A two-dimensional donor in a disc with a magnetic field: hypervirial bounds

In effective atomic units, H = ½(−i∇ + A)² − 2/r acts in the 2D continuum region r < 4, with ψ = 0 at r = 4. The vector potential A_φ = 0.125r describes a uniform field B = 0.25. States go as e^(imφ). Use moments of the density to locate E, the lowest level with m = −3, and its force on the wall at r = R = 4, meaning −∂E/∂R at fixed potential. Levels are counted within that sector.

Bounds, including intermediate ones, are rounded outwards (lower ones down, upper ones up), and the e at which the search starts is rounded down. Gaps come from the printed numbers.

Here ½(m/r + A_φ)² = 4.5/r² − 0.375 + 0.0078125r². With r = 4x and e = 32E, u = √r × (radial function) obeys −u″ + Qu = eu, where Q = (35/4)/x² − 16/x − 12 + 4x². Let ∫u² dx = 1 and w = u′(1)². For g(0) = 0, the commutator with g∂ + ∂g gives ⟨Dg⟩ = g(1)w, where Dg = ½g‴ + 2(e − Q)g′ − Q′g. So
  g = x: w = 2e + 16⟨1/x⟩ + 24 − 16⟨x²⟩
  g = x²: w = 4e⟨x⟩ − (35/2)⟨1/x⟩ + 48 + 48⟨x⟩ − 24⟨x³⟩
  g = x³: w = 6e⟨x²⟩ − 32 + 80⟨x⟩ + 72⟨x²⟩ − 32⟨x⁴⟩
  g = x⁴: w = 8e⟨x³⟩ − (81/2)⟨x⟩ + 112⟨x²⟩ + 96⟨x³⟩ − 40⟨x⁵⟩
  g = x⁵: w = 10e⟨x⁴⟩ − 40⟨x²⟩ + 144⟨x³⟩ + 120⟨x⁴⟩ − 48⟨x⁶⟩
  g = x⁶: w = 12e⟨x⁵⟩ − (55/2)⟨x³⟩ + 176⟨x⁴⟩ + 144⟨x⁵⟩ − 56⟨x⁷⟩
  g = x⁷: w = 14e⟨x⁶⟩ + 208⟨x⁵⟩ + 168⟨x⁶⟩ − 64⟨x⁸⟩
  g = x⁸: w = 16e⟨x⁷⟩ + (91/2)⟨x⁵⟩ + 240⟨x⁶⟩ + 192⟨x⁷⟩ − 72⟨x⁹⟩
If Dg > 0 inside and g(1) ≤ 0, the two sides have opposite signs, so no level has that e. Dg is linear in e, so checking two energies excludes all between. The windows below are placed knowing the levels, from local-energy bounds.

The terms −0.375 + 0.0078125r² are at least −0.375. Removing the wall at r = 4 lowers every level, to the Coulomb level n = 3 + 1/2 = 7/2, so E ≥ −2²/(2·3.5²) − 0.375 ≥ −0.5383. The search therefore starts at e = −18.

g = x − 2x² + x³ has g(1) = 0 and
  x·Dg = e(2x − 8x² + 6x³) + 51 − 104x − 16x² + 56x³ + 48x⁴ − 32x⁵.
At e = −18 that is 51 − 140x + 128x² − 52x³ + 48x⁴ − 32x⁵, whose coefficients of x^j(1 − x)^(5 − j) are 51, 115, 78, 2, 23, 3.
At e = −12 that is 51 − 128x + 80x² − 16x³ + 48x⁴ − 32x⁵, which stays above 0.76 on 0 < x < 1, coming closest near x = 0.78.
This excludes −18 ≤ e ≤ −12.

g = x − 4x³ + 3x⁴ has g(1) = 0 and
  x·Dg = e(2x − 24x³ + 24x⁴) + 16 + 152x − (883/2)x² + 32x³ + 288x⁴ + 128x⁵ − 120x⁶.
At e = −12 that is 16 + 128x − (883/2)x² + 320x³ + 128x⁵ − 120x⁶, which stays above 6.2 on 0 < x < 1, coming closest near x = 0.67.
At e = −8 that is 16 + 136x − (883/2)x² + 224x³ + 96x⁴ + 128x⁵ − 120x⁶, which stays above 2 on 0 < x < 1, coming closest near x = 0.68.
This excludes −12 ≤ e ≤ −8.

g = x − 8x² + 37x³ − 75x⁴ + 64x⁵ − 19x⁶ has g(1) = 0 and
  x·Dg = e(2x − 32x² + 222x³ − 600x⁴ + 640x⁵ − 228x⁶) + 156 − 1544x + (11227/2)x² − 8312x³ + (5461/2)x⁴ + 3152x⁵ + 264x⁶ − 3072x⁷ + 1064x⁸.
At e = −8 that is 156 − 1560x + (11739/2)x² − 10088x³ + (15061/2)x⁴ − 1968x⁵ + 2088x⁶ − 3072x⁷ + 1064x⁸, which stays above 0.92 on 0 < x < 1, coming closest near x = 0.32.
At e = −2 that is 156 − 1548x + (11355/2)x² − 8756x³ + (7861/2)x⁴ + 1872x⁵ + 720x⁶ − 3072x⁷ + 1064x⁸, which stays above 0.097 on 0 < x < 1, coming closest near x = 0.62.
This excludes −8 ≤ e ≤ −2.

g = x − 15x² + 111x³ − 438x⁴ + 929x⁵ − 1061x⁶ + 615x⁷ − 142x⁸ has g(1) = 0 and
  x·Dg = e(2x − 60x² + 666x³ − 3504x⁴ + 9290x⁵ − 12732x⁶ + 8610x⁷ − 2272x⁸) + 557/2 − 4248x + 25899x² − 78240x³ + (242531/2)x⁴ − 78808x⁵ − 13805x⁶ + 24648x⁷ + 32152x⁸ − 39360x⁹ + 10224x¹⁰.
At e = 17 that is 557/2 − 4214x + 24879x² − 66918x³ + (123395/2)x⁴ + 79122x⁵ − 230249x⁶ + 171018x⁷ − 6472x⁸ − 39360x⁹ + 10224x¹⁰, which stays above 0.15 on 0 < x < 1, coming closest near x = 0.75.
At e = 26 that is 557/2 − 4196x + 24339x² − 60924x³ + (60323/2)x⁴ + 162732x⁵ − 344837x⁶ + 248508x⁷ − 26920x⁸ − 39360x⁹ + 10224x¹⁰, which stays above 0.5 on 0 < x < 1, coming closest near x = 0.45.
This excludes 17 ≤ e ≤ 26.

Local-energy bounds show that the lowest level is the only one between e = −2 and 17, with the next Δ ≈ 48.6 higher. For each degree of g, linear programs extend chains of excluded windows inwards from those two values until the steps become small, each aimed part of the way to the known level and checked exactly. On what is left, any g with g(1) = 1 puts w between the extremes of Dg.
degree | new windows | e ≥ | e ≤ | gap/Δ | w ≥ | w ≤ | seconds
4 | 0 | −2 | 17 | 0.39 | 38 | 81 | 0.06
6 | 3 | −1 | 17 | 0.37 | 43 | 81 | 0.1
8 | 11 | 3.5 | 6.0 | 0.051 | 51.2 | 56.3 | 0.3
10 | 12 | 4.42 | 4.66 | 0.0049 | 53.09 | 53.59 | 0.4
12 | 14 | 4.531 | 4.551 | 4.1e-4 | 53.322 | 53.364 | 0.6
14 | 14 | 4.5389 | 4.5410 | 4.3e-5 | 53.3387 | 53.3431 | 0.8
The best of these give 0.141840 ≤ E ≤ 0.141907, and the force w/(2R³) = w/128 lies between 0.416708 and 0.416743.

The eigenfunction has e ≈ 4.54, ⟨1/x⟩ ≈ 1.684, ⟨x⟩ ≈ 0.6307 and ⟨x²⟩ ≈ 0.4178 (uncertified), so the first relation reads w ≈ 9.08 + 26.94 + 24.00 − 6.68 ≈ 53.3.